Delsarte–Yudin and Cohn–Woo three-point bounds for 38 particles on the sphere S⁷ with the Yukawa repulsion exp(−3r)/r

N = 38 classical particles lie on the unit sphere in ℝ⁸, and r is the chord between two. The energy E sums exp(−3r)/r over all 703 pairs, and E₀ is its minimum.

Bounds are rounded outwards (lower ones down, upper ones up). The percentages that pairs and triples leave or close come from the printed bounds.

Write exp(−3r)/r as f(t), with t = x·y = 1 − r²/2. The zonal polynomials of S⁷ are P₁ = t, P₂ = (8t² − 1)/7, P₃ = (10t³ − 3t)/7, P₄ = (40t⁴ − 20t² + 1)/21, … By the addition theorem, each structure factor S_k = 1 + (1/19) Σ_pairs P_k(t) is a sum of squares. For h = Σ c_k P_k,
E = 722 c₀ − 19 h(1) + Σ_pairs (f − h) + 19 Σ_(k≥1) c_k S_k,
so E₀ ≥ 722 c₀ − 19 h(1) if h ≤ f and c₁, c₂, … ≥ 0.

Where should h touch f? The uniform moments are ⟨t^j⟩ = 0, 1/8, 0, 3/80, … If S₁ to S_m vanished, a particle's 37 partners would have Σ t^j = 38⟨t^j⟩ − 1 = −1, 15/4, −1, 17/40, … up to j = m. Rule m, the Gauss or Radau quadrature for these sums, puts w partners at each root t of a polynomial. As f's derivatives are nonnegative, its Hermite interpolant there is an h ≤ f. Each has c_k ≥ 0, and proves E₀ ≥ 19 Σ w f. The last column is the rule's own 1 + Σ w P_(m+1)(t), which no real configuration can make negative. All entries are calculated from the unrounded t and w.
m | polynomial | t (w) | f(t) | lower bound | S_(m+1)
1 | 37t + 1 | −1/37 (37) | 0.009471 | 6.65 | −4.3
2 | (t + 1)(144t − 11) | −1 (3.55), 0.076 (33.45) | 0.001239, 0.01247 | 8.00 | −3.6
3 | 116t² + 28t − 11 | −0.451 (13.26), 0.210 (23.74) | 0.003538, 0.01833 | 9.1568 | 0.33
At m = 4 the rule needs w = −0.44 at t = −1. Rule 3 has S₅ = 2.0, S₆ = 1.4, S₇ = 0.36, S₈ = 0.87, S₉ = 1.3, and nothing negative up to k = 16, so by duality those degrees add nothing.

For an explicit h of degree 3, round the nodes to −0.5, −0.5, 0.2, 0.2 (doubled where h is tangent). Calculated unrounded and shown to 7 decimals, f's divided differences are
order 0: 0.0031973, 0.0031973, 0.017779, 0.017779
order 1: 0.0066036, 0.0208311, 0.0532786
order 2: 0.020325, 0.0463536
order 3: 0.0371836
h = 0.0031973 + 0.0066036(t + 0.5) + 0.020325(t + 0.5)² + 0.0371836(t + 0.5)²(t − 0.2)
= 0.0097211 + 0.0287878t + 0.0500719t² + 0.0371836t³
= 0.0159801 + 0.0399429 P₁ + 0.0438129 P₂ + 0.0260285 P₃.
Here f − h = (t + 0.5)²(t − 0.2)² f⁽⁴⁾(ξ)/24 ≥ 0, h(1) = 0.125764 and E₀ ≥ 9.148.

Could real particles follow rule 3? Call its shells A, B. The polynomials ℓ_a = Σ ℓ_ak P_k that are 1 on shell a and 0 on the others are 0.3175 − 1.5117 P₁, 0.6825 + 1.5117 P₁. Sums of their products would be uniform averages, so a pair in shell c, at t, would carry 38 Σ ℓ_ak ℓ_bk P_k(t)/n_k − ℓ_a(1)δ_bc − ℓ_b(1)δ_ac triangles with the other sides a and b, where n_k = 1, 8 counts harmonics. The table uses the unrounded t and ℓ.
ab on c | Gram determinant | count
AA on A | 0.205 | 1.32
AB on A | 0.634 | 10.941
BB on A | 0.668 | 12.798
AA on B | 0.634 | 6.112
AB on B | 0.668 | 7.149
BB on B | 0.886 | 15.59
The counts aren't all integers. About one particle, each of its B partners would see others at azimuthal cosines −0.518 (×7.149), 0.174 (×15.59), so (from the unrounded values) their structure factors on S⁶ would start 0, 0, 0.13, 0.83, 1.99, 1.01.

For three distinct particles x, y, z let u = x·y, v = x·z, p = y·z − uv and q = (1 − u²)(1 − v²). The zonal polynomials of the azimuths about x become Q₀ = 1, Q₁ = p, Q₂ = (7p² − q)/6, Q₃ = (3p³ − pq)/2, Q₄ = (33p⁴ − 18p²q + q²)/16, Q₅ = (143p⁵ − 110p³q + 15pq²)/48, … Averaged over triples, M_k[i, j] = 36⟨u^i v^j Q_k⟩ + ⟨u^(i+j) (1 − u²)^k⟩ is positive semidefinite, by the same addition theorem, and the Gram determinant requires q ≥ p². A semidefinite program adds this up to total degree D, and interval arithmetic verifies its bound.
D | moments | nearest shells t (w) with w > 0.06, uncertified | lower bound | seconds
6 | 22 | −0.45 (13.3), 0.21 (23.7) | no gain | 0.3
8 | 40 | −0.45 (13.3), 0.21 (23.7) | no gain | 0.4
10 | 66 | −0.45 (13.3), 0.21 (23.7) | no gain | 0.7
12 | 101 | −0.45 (13.3), 0.21 (23.7) | no gain | 1.6

The best of 1000 numerical descents has, numerically, 3 kinds of site (24 + 12 + 2), with t from −0.592 to 0.307. Its verified energy gives 9.1568 ≤ E₀ ≤ 9.2422. Random positions average 14.592, so the correlation energy (the amount that the upper bound saves) is 5.350. Pairs alone leave 1.6% of the correlation energy. Triples close 0% of that at D = 6, 0% at D = 8, 0% at D = 10 and 0% at D = 12, leaving 1.6%.